Three different atoms in a one-dimensional trap

Atoms A, B and C of masses 1, 3 and 1 move on a continuous line, each in a harmonic trap with ħ = ω = 1. Pairs repel by gδ(x − x′), with g(AB) = 3, g(AC) = 1 and g(BC) = 0.5. E is the third level of odd parity of the internal motion, without the centre of mass's ½.

Bounds are rounded outwards (lower ones down, upper ones up). Gaps come from the printed numbers.

In mass-scaled coordinates this is a plane oscillator, where a pair of reduced mass μ makes a δ line of strength γ = g√μ: 3√(3/4) = 2.5981 for AB, 1√(1/2) = 0.70711 for AC and 0.5√(3/4) = 0.43301 for BC. Each ordering fills a wedge of angle φ, with cos²φ = (3/4) × (1/2)/1² = 3/8 (52.24°) for BAC, cos²φ = (3/4) × (3/4)/3² = 1/16 (75.52°) for ABC and cos²φ = (1/2) × (3/4)/1² = 3/8 (52.24°) for ACB. Free levels are 2, 2, 4, 4, 4, 4, 6, 6, …, and hard cores on all three pairs give 1 + 180°/52.24° in ACB, so 4 ≤ E ≤ 4.446.

Weinstein weakens each line by letting it act on only n Hermite modes. With G their free resolvent, each negative eigenvalue of 1/γ + G(ε) is a level lifted above ε. One mode for each line lifts this level by less than 0.01.

Rayleigh–Ritz with polynomials in each wedge's polar coordinates gives upper bounds. Gaps are relative to the shift from 4, about 0.0821.
n | trial functions | lower | upper | gap | time
1 | hard cores | 4.00 | 4.45 | 548% | 0.12 s
2 | 18 | 4.08 | 4.24 | 195% | 0.15 s
4 | 60 | 4.082136 | 4.082214 | 0.095% | 0.18 s
8 | 126 | 4.08214053 | 4.08214109 | 0.00068% | 0.23 s
So 4.08214053 ≤ E ≤ 4.08214109. Eight modes give 4.014 without AB (whose trial ⟨V⟩ is 0.019), 4.061 without AC (whose trial ⟨V⟩ is 0.014) and 4.030 without BC (whose trial ⟨V⟩ is 0.042).

The same methods enclose the other low levels of this symmetry.
level | free | bounds (lower at n = 8) | all cores hard
lowest | 2 | [2.378635, 2.378641] | 1 + 180°/75.52° ≈ 3.383 in ABC
second | 2 | [2.883878, 2.883904] | 1 + 180°/52.24° ≈ 4.446 in BAC
fourth | 4 | [4.335062, 4.335075] | 3 + 180°/75.52° ≈ 5.383 in ABC
fifth | 4 | [4.750905, 4.750926] | 1 + 360°/75.52° ≈ 5.767 in ABC
sixth | 4 | [4.818847, 4.818912] | 3 + 180°/52.24° ≈ 6.446 in BAC

Scaling all couplings:
g(AB), g(AC), g(BC) | lower at n = 16 | upper
0.3, 0.1, 0.05 | 4.0088613 | 4.0088614
1.5, 0.5, 0.25 | 4.0429673 | 4.0429675
6, 2, 1 | 4.1477816 | 4.1477820
30, 10, 5 | 4.3399405 | 4.3399414